The 5dδ level of SiF²²⁺ at R = 2.5 bohr

An electron in ℝ³ has H = −½Δ − 14/r_A − 9/r_B in atomic units, with A and B fixed 2.5 apart. In ξ = (r_A+r_B)/2.5 and η = (r_B−r_A)/2.5, 5dδ has axial angular momentum m = 2, 2 nodes in ξ and no node in η. We enclose the 5dδ eigenvalue E.

Bounds are rounded outwards (lower ones down, upper ones up). Gaps and percentages come from the printed numbers, unless stated otherwise.

At R = 0 the level is the 5d state of charge 23, at −529/50. At large R, 5dδ becomes A's n = 5 parabolic state with n₁ = 2, n₂ = 0, at −98/25.

With E = −(8/25)p², 2r_Ar_B(H−E) splits into
X = −∂(ξ²−1)∂ + 4/(ξ²−1) + p²(ξ²−1) − 57.5ξ on ξ > 1 and Y = −∂(1−η²)∂ + 4/(1−η²) + p²(1−η²) − 12.5η on |η| < 1.
Let α be X's third eigenvalue, and β Y's lowest. Both grow with p, and they cancel at the p of 5dδ. So any p and λ with α ≥ λ ≥ −β prove E ≥ −(8/25)p², and the reverse inequalities prove the reverse.

For a lower bound take p = 4.5 and λ = −15.5, and put ν = 57.5/2p = 115/18 and x = 9(ξ−1). Expand in Laguerre functions, f = x e^(−x/2) Σ cₖLₖ⁽²⁾(x), whose squared norms go as the binomials C(k+2,2). X is the diagonal 18(k+3/2) − ν(ν−1) − 57.5, plus D†D with D = x d/dx + x/2 − 97/18, minus 18/(x+18). D†D is a sum of squares that link neighbouring k. The last term is −1 plus more squares, since f²x/(x+18) is the minimum of (f−d)² + xd²/18 over a second series d with coefficients dₖ. Dropping the squares that reach k ≥ 4 can only lower X + 15.5. It leaves a diagonal tail ≥ 21.5 and this form, exact in the proof and rounded here:
−50.43c₀² − 97.29c₁² − 86.57c₂² + 35.71c₃² + (4.389c₀ + 3c₁)² + 3(3.389c₁ + 4c₂)² + 6(2.389c₂ + 5c₃)² + (c₀ − d₀)² + 3(c₁ − d₁)² + 6(c₂ − d₂)² + 10(c₃ − d₃)² + 0.1667(d₀ − d₁)² + 0.6667(d₁ − d₂)² + 1.667(d₂ − d₃)².
Gaussian elimination, here and below on the exact form, gives the pivots 1.17 (d₀), −31.0 (c₀), 3.81 (d₁), −47.7 (c₁), 8.22 (d₂), 31.3 (c₂), 11.3 (d₃), 27.1 (c₃). Each negative one counts an eigenvalue under λ, and with 2 negative pivots, α ≥ −15.5.

On series Σ (2l+1)uₗPₗ⁽²⁾(η) of associated Legendre functions, Y − 15.5 has the form Σ C(l+2,4)[(2l+1)(l²+l−28)uₗ² + 12.5(l+3)(uₗ−uₗ₊₁)² + 20.25(l+3)(l+4)(uₗ−uₗ₊₂)²/(2l+3)]. Dropping the squares that reach l ≥ 8 leaves a tail ≥ 44 and this symmetric 6×6 band matrix:
l | diagonal | to l+1 | to l+2 | pivot
2 | 39.29 | −62.5 | −86.79 | 39.3
3 | 350 | −375 | −472.5 | 251
4 | 2241 | −1313 | −1546 | 998
5 | 9980 | −3500 | −3925 | 3882
6 | 25661 | −7875 | – | 10532
7 | 64720 | – | – | 39432
With no negative pivot, β ≥ 15.5 and E ≥ −(8/25)(4.5)² ≥ −6.48.

For an upper bound keep every square, but set the coefficients with k ≥ 4 or l ≥ 8 to zero, which can only raise α and β. At p = 4.45, λ = −15.7 and ν = 575/89, X + 15.7 gives
−51.38c₀² − 100.7c₁² − 94.68c₂² + 20.20c₃² + (4.461c₀ + 3c₁)² + 3(3.461c₁ + 4c₂)² + 6(2.461c₂ + 5c₃)² + 10(1.461c₃)² + (c₀ − d₀)² + 3(c₁ − d₁)² + 6(c₂ − d₂)² + 10(c₃ − d₃)² + 0.1685(d₀ − d₁)² + 0.6742(d₁ − d₂)² + 1.685(d₂ − d₃)² + 3.371d₃²,
with pivots 1.17 (d₀), −31.3 (c₀), 3.82 (d₁), −49.6 (c₁), 8.25 (d₂), 25.4 (c₂), 14.6 (d₃), −15.5 (c₃), so α < −15.7. Y − 15.7 gives Σ C(l+2,4)[(2l+1)(l²+l−28.2)uₗ² + 12.5(l+3)(uₗ−uₗ₊₁)² + 19.8025(l+3)(l+4)(uₗ−uₗ₊₂)²/(2l+3)], which is about −9354 at (u₂, u₃, u₄, u₅, u₆, u₇) = (100, 41, 14, 4, 1, 0). So β < 15.7 and E < −6.33.

Keeping N Laguerre and L Legendre terms, and tuning p, gives these bounds on E. The spreads are the distances between the two bounds on α, and on β, at the true p.
N | L | α spread | β spread | lower | upper | gap/(−E) | time
0 | 0 | – | – | −11.4 | none | – | 10 ms
4 | 2 | 0.3 | 21 | −8.80 | −6.03 | 43% | 20 ms
4 | 4 | 0.3 | 5 | −7.02 | −6.33 | 11% | 40 ms
4 | 6 | 0.3 | 0.1 | −6.416 | −6.369 | 0.74% | 10 ms
5 | 8 | 0.0007 | 0.001 | −6.38619 | −6.38601 | 0.0028% | 10 ms
6 | 10 | 1×10⁻⁶ | 3×10⁻⁶ | −6.38604671 | −6.38604624 | 7.4×10⁻⁶% | 10 ms
The first row, with no squares, solves 14p + 28.75/p − 826.5625/p² = 65. With long cuts but one whole group of squares omitted, the bound is −8.10 without p²(1−η²) (27% too low), −7.73 without D†D (21% too low), −7.00 without 12.5(1−η) (9.6% too low) and −6.411 without the differences of the dₖ (0.39% too low).

Uncertified, the eigenfunctions of X and Y for 5dδ have ⟨ξ⟩ = 1.803, ⟨ξ²⟩ = 3.682, ⟨η⟩ = 0.636 and ⟨η²⟩ = 0.449. So ⟨1/r_A⟩ = (4/5)(1.803 + 0.636)/(3.682 − 0.449) = 0.604, ⟨1/r_B⟩ = (4/5)(1.803 − 0.636)/(3.682 − 0.449) = 0.289. Their unrounded values give ⟨−½Δ⟩ = 4.66 and, by the virial theorem, dE/dR = 0.69.

Stretching SiF²²⁺ in 5dδ, cuts that reach a gap of 0.01% before rounding give:
R | p | N | L | E
1.2 | 2.4 | 5 | 6 | [−7.8060, −7.8058]
2.5 | 4.5 | 5 | 8 | [−6.3862, −6.3860]
4 | 6.7 | 5 | 10 | [−5.6632, −5.6629]
6 | 9.7 | 5 | 12 | [−5.1772, −5.1769]
10 | 15 | 5 | 15 | [−4.7279, −4.7276]
20 | 29 | 5 | 21 | [−4.3464, −4.3461]